Raising a lower bound with batches of operators: 8 electrons in 6 orbitals of cis-diazene with its H1–N2–N3–H4 dihedral at 20°

cis-diazene (H₂N₂, SMILES [H]/N=N\[H], with its heavy atoms numbered from the left), turned about its N2–N3 bond so that the dihedral H1–N2–N3–H4 is 20° (from 0°). Bond lengths in Å: H1–N2 1.04; N2–N3 1.21. We keep 8 electrons in 6 atom-centred combinations of RHF/def2-SVP orbitals, and freeze the other 8. They are 1 = s(H1), 2 = sp(N2→H1), 3 = sp(N2), 4 = sp(N3), 5 = p(N2), 6 = p(N3).

Let a_p and b_p remove an up and a down electron from orbital p, and E_pq = a_p†a_q + b_p†b_q. Then H = Σ h_pq E_pq + ½ Σ (pq|rs) (E_pq E_rs − δ_qr E_ps) is defined by these rounded integrals, with h_pq = h_qp and (pq|rs) = (qp|rs) = (rs|pq). Any others are set to zero. That can drop small repulsion integrals, apart from their mean field, which we add to h. With that and the rounding, this H is only a model of the active space. Energies are in millihartree.
h11 = −2789, h22 = −4195, h33 = −3892, h44 = −3439, h55 = −3889, h66 = −3407, h12 = −390, h13 = −132, h14 = −8, h15 = 23, h16 = −4, h23 = −102, h24 = 79, h25 = 7, h26 = 14, h34 = −57, h35 = −4, h36 = −7, h45 = 3, h46 = 10, h56 = −90
(11|11) = 773, (11|22) = 525, (11|33) = 368, (11|44) = 224, (11|55) = 401, (11|66) = 253, (22|22) = 958, (22|33) = 650, (22|44) = 320, (22|55) = 717, (22|66) = 362, (33|33) = 772, (33|44) = 314, (33|55) = 642, (33|66) = 338, (44|44) = 787, (44|55) = 337, (44|66) = 647, (55|55) = 727, (55|66) = 383, (66|66) = 727
(12|12) = 18, (13|13) = 9, (15|15) = 5, (23|23) = 53, (25|25) = 71, (35|35) = 75, (46|46) = 75, (56|56) = 7
(11|12) = 35, (11|13) = −36, (11|14) = −11, (11|15) = −6, (11|23) = 28, (11|24) = 5, (11|25) = −6, (11|34) = 7, (11|35) = −5, (11|56) = −4, (22|12) = 6, (22|14) = −9, (22|23) = 39, (22|24) = 15, (22|34) = 9, (22|56) = −19, (33|12) = −21, (33|13) = 29, (33|14) = −5, (33|23) = 16, (33|24) = 10, (33|25) = −7, (33|34) = −6, (33|56) = −19, (44|12) = −6, (44|13) = 9, (44|14) = 4, (44|23) = −25, (44|34) = −7, (44|56) = −19, (55|12) = −13, (55|13) = 16, (55|14) = −6, (55|23) = 15, (55|24) = 6, (55|56) = −13, (66|12) = −4, (66|13) = 6, (66|23) = −24, (66|24) = −4, (66|46) = −4, (66|56) = −13
(12|13) = −4, (12|23) = 6, (13|23) = −7, (15|35) = 6, (23|24) = 6, (23|56) = −6, (25|26) = −6, (25|35) = 34, (25|36) = −6, (26|35) = −6, (26|46) = −4, (35|36) = −7, (35|46) = 8, (36|46) = −5, (45|46) = −7

E₀ is the lowest energy of this finite-basis H for 8 electrons with total spin 0. ⟨H⟩ is linear in the moments γ_pq = ⟨E_pq⟩ and Γ(pq|rs) = ⟨E_pq E_rs⟩ − δ_qr γ_ps, the spin-free one- and two-electron reduced density matrices (RDMs). As H is real, we can take the state to be real, with γ_pq = γ_qp and Γ(pq|rs) = Γ(rs|pq) = Γ(qp|sr). Minimizing ⟨H⟩ over all values of the moments that meet a chosen set of necessary conditions is a semidefinite program, and gives a lower bound (the variational 2-RDM method, or bootstrap).

Our operators are the excitations E_pq, the triplet excitations M_pq = √6 b_p†a_q, the singlet pairs S_pq = b_q a_p + b_p a_q, the triplet pairs T_pq = √6 a_q a_p, the hole pairs S† and T†, and c_p = √2 a_p and c†. The square roots only clear fractions. Averaging a state over all directions of its spin leaves γ and Γ unchanged, so we always do so, for trial states too. Then γ and Γ determine the averages of our operators' products.

The N-representability conditions that we impose are:
- Sum rules, two for the number of electrons and one for the total spin: Σ γ_pp = 8, Σ_r Γ(pq|rr) = 7γ_pq and Σ_r Γ(pr|rq) = −2γ_pq.
- Box bounds: 0 ≤ γ_pp ≤ 2, 0 ≤ Γ(pp|qq) ≤ 4, and any other γ is within ±1 and Γ within ±2.
- ⟨A†A⟩ ≥ 0 for each single operator A above.
- The square O†O has ⟨O†O⟩ ≥ 0 for every real combination O of the operators in a chosen basis, so that their moment matrix ⟨A†B⟩ is positive semidefinite. It has a block for each type of operator, and the constant 1 counts as type E. Complete blocks give the P (S, T), Q (S†, T†) and G (E, M) conditions.

This H is small enough to diagonalize, so we do that first. To make a trial state, we take the main kets of the exact lowest state, and optimize and round their amplitudes. This trial state, which we don't normalize, gives an upper bound. In its kets, pq creates the singlet pair a_p†b_q† + a_q†b_p†, and pp creates a_p†b_p†.
ψ = 100|22 33 44 56⟩ + 99|12 33 44 56⟩ + 70|22 33 44 66⟩ + 64|12 33 44 55⟩ + 62|11 33 44 56⟩ + 61|22 33 44 55⟩ + 60|12 33 44 66⟩ + 46|11 33 44 55⟩ + 34|11 33 44 66⟩ + 19|14 22 33 56⟩ + 18|14 22 33 66⟩ − 14|11 24 33 56⟩ − 11|11 24 33 66⟩ + 9|14 22 33 55⟩ − 7|11 24 33 55⟩ − 7|12 33 55 66⟩ − 7|22 44 55 66⟩ − 6|12 44 55 66⟩ + 6|16 25 33 44⟩ − 6|22 33 55 66⟩ − 5|11 33 55 66⟩ − 4|11 22 44 56⟩ + 3|11 22 33 66⟩ − 3|11 23 44 56⟩ − 3|11 44 55 66⟩ − 3|12 34 55 66⟩ − 3|16 22 33 44⟩ − 3|22 34 55 66⟩ − 3|33 44 55 66⟩ + 2|11 22 33 56⟩ − 2|11 22 44 55⟩ − 2|11 22 44 66⟩ − 2|11 23 44 55⟩ + 2|11 26 33 44⟩ − 2|11 34 55 66⟩ − 2|13 22 44 66⟩ + 2|16 22 35 44⟩ − |11 25 33 46⟩
Its energy is U ≈ −17672.059, and its correlation energy, counted from the determinant of its most occupied natural orbitals, is 63. The orbitals hold 0.83, 1.21, 2.00, 1.96, 1.00 and 1.00 electrons. By the gap we mean U minus the lower bound, and by a gain or loss a rise or fall of the lower bound. We also solve with complete blocks beforehand, and use that bound and E₀ to judge our progress and decide when to stop.

We start from 109 operators, and add 3 by a quick search that, after each solve, takes the candidate with the highest estimated gain per operator. That gives this basis:
Complete blocks: E, M, S, T
Block S†: S33†, S55†, S56†
The bound is then −17687.80.

For a large molecule, one solve for each operator is too slow, so here we add batches of up to 8. A candidate is an operator or small group that would give its block a negative eigenvalue at the minimizer, and its square is that of the lowest eigenvector. In each round we shortlist up to 80 candidates, by cheap estimates that use ψ. Choices are made before rounding, and ties or very near ties are broken arbitrarily. Gains, losses and computed bounds follow from the rounded gaps, so a very small gain or loss shows as zero. Moments, matrix entries, weights and other diagnostics are each rounded from unrounded values, so they can disagree in the last digits, or show as zero when small. Numbers are computed in floating point unless they are called proved. Proved bounds are rounded outwards, and the windows between them come from the printed numbers, as do percentages. By the minimizer we mean the optimal moments, taken near their analytic centre if they aren't unique.

If a square averages to −v at the minimizer, forcing it up to zero should raise the bound by about kv²/2, where k is its stiffness. A new operator often gains more than that, since it allows other squares too. One extra solve gives the stiffness of every square: 1/k = gᵀ(∇²Φ)⁻¹g, where g is the gradient of that average with respect to the independent moments, and Φ = −μ Σ log det is the interior-point solver's barrier, summed over the blocks and scalar inequalities, at the central path's point with μ = gap/200.

Candidates can overlap, if they push the minimizer the same way. With C_ij = g_iᵀ(∇²Φ)⁻¹g_j, the overlap of two is C_ij/√(C_ii C_jj), and a batch's joint estimate is the maximum of w·v − wᵀCw/2 over weights w ≥ 0. We fill batches in several ways: by violation per operator, by estimate per operator, by whatever adds most to the joint estimate per operator, and by estimate within each of the two most promising blocks, if that gives a full batch that is new. To offset the factors √6, we divide the violations in blocks M, T and T† by 3 before comparing them. We then solve again for each batch and keep the best. The gains of single candidates and pairs are shown only for comparison, and the pairs are mostly those with the lowest and highest overlaps.

The dual solution is a certificate: it writes ⟨H⟩ as the bound plus nonnegative terms, such as weighted squares. A term's slack is its value in ψ, so the slacks add up to the gap and show where the bound, or ψ, falls short. In a tight certificate, an operator's square can therefore have a large weight only if the operator nearly annihilates ψ. A certificate's split into squares isn't unique, so squares that we quote in different places can come from different splits.

Round 1. The gap is 15.74.
Slack in each block or other part of the certificate, leaving out any that rounds to zero: single operators 0.5, E 8.9, M 3.9, S 2.1, S† 0.3.
Terms with most slack, taking at most one from each block: the square of E52 + 0.7 E25 − 0.68 E51 + 0.6 E61 + … with weight 58 has 2.9; the square of S12 − 0.86 S11 − 0.53 S22 + 0.4 S56 + … with weight 42 has 1.6; the square of M46 + 0.5 M22 − 0.49 M21 − 0.47 M51 + … with weight 17 has 1.1.
The candidates in any of the batches:
add | lowest eigenvector of the enlarged matrix | eigenvalue −v | eigenvector's square in ψ | k | kv²/2 | gain
S11† | S33† + 0.1 S55† + 0.1 S11† − 0.04 S56† | −0.013 | 0.0088 | 5500 | 0.46 | 0.66
S12† | S33† − 0.09 S12† − 0.06 S56† + 0.05 S55† | −0.0094 | 0.0050 | 11000 | 0.49 | 0.54
S13† | 0.7 S13† + 0.6 S55† + 0.3 S33† + 0.3 S56† | −0.033 | 0.0081 | 850 | 0.46 | 0.60
S14† | 0.9 S33† − 0.4 S14† − 0.2 S56† − 0.2 S55† | −0.010 | 0.0036 | 2400 | 0.12 | 0.24
S22† | 0.9 S33† + 0.3 S22† + 0.2 S55† + 0.03 S56† | −0.030 | 0.021 | 2500 | 1.1 | 1.55
S23† | 0.7 S23† + 0.6 S55† + 0.4 S56† + … | −0.033 | 0.0049 | 770 | 0.42 | 0.49
S24† | 0.9 S33† + 0.4 S24† − 0.07 S56† + … | −0.011 | 0.0035 | 2300 | 0.14 | 0.31
S44† | 0.8 S44† + 0.4 S33† + 0.4 S55† + 0.1 S56† | −0.062 | 0.011 | 340 | 0.65 | 1.39
S44†, S66† | 0.7 S44† + 0.5 S66† + 0.3 S56† + 0.2 S33† + … | −0.12 | 0.010 | 380 | 2.7 | 4.09
S66† | 0.7 S56† + 0.7 S66† + 0.4 S55† − 0.09 S33† | −0.024 | 0.0005 | 970 | 0.28 | 0.42
T26†, T45†, T46† | 0.7 T45† − 0.7 T46† + 0.3 T26† | −0.031 | 0.0006 | 1700 | 0.82 | 1.00
Some pairs of them:
one | other | overlap | gain from both
S11† | S12† | 0.75 | 1.00
S11† | S22† | 0.66 | 1.69
S14† | S24† | 0.17 | 0.40
S22† | S23† | −0.16 | 2.27
The batches:
filled by | candidates | sum of estimates | joint estimate | gain
most violated | S44†; S23†; S13†; S22†; S66†; S11†; S24†; S14† | 3.63 | 2.5 | 7.59
highest estimates | S44†, S66†; S22†; S12†; S13†; S11†; S23†; S24† | 5.77 | 4.6 | 8.53
best joint estimate | S44†, S66†; S22†; S23†; T26†, T45†, T46†; S13† | 5.50 | 5.1 | 6.65
We keep S11†, S12†, S13†, S22†, S23†, S24†, S44† and S66†. The operator S11† + 1.2 S12† puts an electron into the bonding combination of s(H1) and sp(N2→H1), φ1 + 1.2φ2 (where φ_p is orbital p), which already holds 1.98 electrons. So its square averages to only 0.031 in ψ, against 1.2 for S11† alone. The new certificate has S11† in the square of S12† + 0.65 S11† + 0.51 S22† + 0.19 S44† + …, with weight 35.

Round 2. The gap is 7.21.
Slack by part: single operators 0.4, E 4.3, M 1.6, S 0.3, S† 0.6.
Terms with most slack: the square of E52 + 0.81 E61 − 0.64 E51 − 0.39 E66 + … with weight 43 has 1.3; the square of M22 + 0.85 M11 − 0.72 M21 + 0.6 M44 + … with weight 28 has 0.6.
The candidates in any of the batches:
add | eigenvector | −v | in ψ | k | kv²/2 | gain
S14† | 0.6 S23† + 0.5 S14† − 0.3 S33† + 0.3 S55† + … | −0.0021 | 0.0022 | 7200 | 0.02 | 0.07
S15† | 0.5 S55† + 0.4 S22† + 0.4 S33† − 0.05 S15† + … | −0.0014 | 0.0033 | 16000 | 0.02 | 0.06
S16† | 0.7 S22† + 0.5 S55† − 0.4 S13† + 0.04 S16† + … | −0.00095 | 0.0041 | 18000 | 0.01 | 0.04
S25† | 0.5 S22† + 0.5 S55† − 0.4 S13† + 0.06 S25† + … | −0.0010 | 0.0036 | 18000 | 0.01 | 0.04
S26† | 0.6 S22† + 0.5 S55† − 0.4 S13† − 0.05 S26† + … | −0.00091 | 0.0036 | 21000 | 0.01 | 0.04
S34† | 0.7 S34† − 0.6 S66† − 0.4 S56† − 0.1 S11† + … | −0.015 | 0.0011 | 610 | 0.07 | 0.10
S35† | 0.7 S35† + 0.4 S22† + 0.3 S44† − 0.3 S11† + … | −0.0031 | 0.0017 | 1600 | 0.01 | 0.01
S36† | 0.6 S22† − 0.5 S36† − 0.3 S66† − 0.2 S13† + … | −0.0031 | 0.0026 | 1400 | 0.01 | 0.01
S46† | 0.6 S46† − 0.5 S23† − 0.4 S55† − 0.3 S56† + … | −0.0020 | 0.0048 | 4800 | 0.01 | 0.02
T12†, T56† | 0.7 T12† − 0.7 T56† | −0.0086 | 0.0020 | 3500 | 0.13 | 0.15
T26†, T46† | T46† − 0.2 T26† | −0.0011 | 0.0014 | 13000 | 0.01 | 0.01
T34†, T56† | 0.7 T34† + 0.7 T56† | −0.013 | 0.0017 | 360 | 0.03 | 0.03
Some pairs of them:
one | other | overlap | gain from both
S15† | S25† | 0.89 | 0.06
S16† | S26† | 0.90 | 0.05
S16† | T26†, T46† | −0.17 | 0.06
S25† | T26†, T46† | −0.15 | 0.06
The batches:
filled by | candidates | sum of estimates | joint estimate | gain
most violated | S34†; S36†; S35†; T34†, T56†; S14†; S46†; S15† | 0.17 | 0.14 | 0.54
highest estimates | S34†; T12†, T56†; S14†; S15†; S46†; S25†; S26† | 0.27 | 0.23 | 0.93
best joint estimate | S34†; T12†, T56†; S14†; S15†; T26†, T46†; S35† | 0.26 | 0.25 | 0.50
block S† only | S34†; S14†; S15†; S46†; S25†; S26†; S16†; S35† | 0.16 | 0.11 | 1.42
We keep S14†, S15†, S16†, S25†, S26†, S34†, S35† and S46†. The operator S15† + 1.2 S25† puts an electron into the bonding combination of s(H1) and sp(N2→H1), φ1 + 1.2φ2, which already holds 1.98 electrons. So its square averages to only 0.029 in ψ, against 0.63 for S15† alone. The new certificate has S15† in the square of S35† + 0.63 S25† + 0.41 S15† − 0.22 S46† + …, with weight 68, and its cross terms with S15† supply −56 of the coefficient −264 of γ13 in ⟨H⟩.

Round 3. The gap is 5.79.
The off-diagonal moments that lower the minimizer's energy most, relative to ψ, are γ24 = −0.169 (−0.162 in ψ; coefficient 158 in ⟨H⟩, counting every term with this moment), Γ(25|52) = −0.642 (−0.629 in ψ; coefficient 71 in ⟨H⟩) and Γ(25|25) = −0.013 (−0.005 in ψ; coefficient 71 in ⟨H⟩).
The candidates in any of the batches:
add | eigenvector | −v | in ψ | k | kv²/2 | gain
S36† | 0.7 S36† − 0.3 S46† + 0.3 S11† − 0.2 S25† + … | −0.0027 | 0.0019 | 4300 | 0.02 | 0.07
S45† | 0.8 S45† − 0.4 S25† − 0.2 S35† − 0.2 S33† + … | −0.0047 | 0.0025 | 5900 | 0.07 | 0.17
T12†, T24† | T12† + 0.3 T24† | −0.0015 | 0.0033 | 32000 | 0.04 | 0.08
T12†, T56† | 0.7 T12† − 0.7 T56† | −0.0074 | 0.0020 | 3100 | 0.08 | 0.11
T26†, T46† | T46† − 0.2 T26† | −0.0036 | 0.0014 | 23000 | 0.15 | 0.23
T34†, T56† | 0.7 T56† + 0.7 T34† | −0.016 | 0.0018 | 410 | 0.05 | 0.06
Some pairs of them:
one | other | overlap | gain from both
S45† | T12†, T24† | 0.10 | 0.22
S45† | T12†, T56† | −0.09 | 0.30
S45† | T34†, T56† | 0.16 | 0.18
T12†, T24† | T26†, T46† | 0.06 | 0.28
The batches:
filled by | candidates | sum of estimates | joint estimate | gain
most violated | S45†; S36†; T34†, T56†; T26†, T46†; T12†, T24† | 0.33 | 0.26 | 0.73
highest estimates | T26†, T46†; S45†; T12†, T56†; S36† | 0.32 | 0.32 | 0.55
best joint estimate | T26†, T46†; T12†, T56†; S45†; S36† | 0.32 | 0.32 | 0.55
We keep S36†, S45†, T12†, T24†, T26†, T34†, T46† and T56†. Since S45† puts an electron into the nearly full sp(N3), it nearly annihilates ψ, and its square averages to only 0.022 there. The new certificate has S45† in the square of S35† − 0.94 S45† + 0.87 S25† + 0.43 S15† + …, with weight 25, and its cross terms with S45† supply 40 of the coefficient 158 of γ24 in ⟨H⟩.

With 24 operators added, the bound is −17677.12 and the gap is 5.06. We stop here, because we find too few candidates to choose between batches.

Completing every block, which gives all of P, Q and G, would leave a gap of 3.87. Adding the T1 and T2 conditions as well, ⟨O†O + OO†⟩ ≥ 0 for every cubic O, would leave 0.928.

The sum-of-squares certificate for the conditions that we chose, rounded to rational numbers and verified in exact arithmetic, proves E₀ ≥ −17677.12. These are some of its main squares:
weight | operator | slack
242 | E11 + 0.56 E21 − 0.31 E12 − 0.96 + … | 0.3
183 | E66 − 0.53 E22 + 0.44 E44 − 1.07 + … | 0.5
59 | M21 − 0.76 M22 − 0.45 M44 + 0.33 M41 + … | 0.3
49 | S12 − 0.7 S11 − 0.55 S22 − 0.24 S24 + … | 0.2
43 | S12† + 0.86 S11† + 0.75 S14† + 0.69 S13† + … | 0.1
36 | M11 + 0.64 M44 − 0.56 M32 − 0.53 M65 + … | 0.4
The operator E11 − 0.8 E12 takes an electron from the antibonding combination of s(H1) and sp(N2→H1), φ1 − 0.8φ2, which holds only 0.06 electrons. So its square averages to only 0.082 in ψ, against 1.1 for E11 alone.

With the trial state, we have proved −17677.12 ≤ E₀ ≤ −17672.05, a window of 5.07, or 8.0% of ψ's correlation energy. Our earlier diagonalization gave E₀ ≈ −17672.95, so the lower bound is off by 4.17 and the upper by 0.90.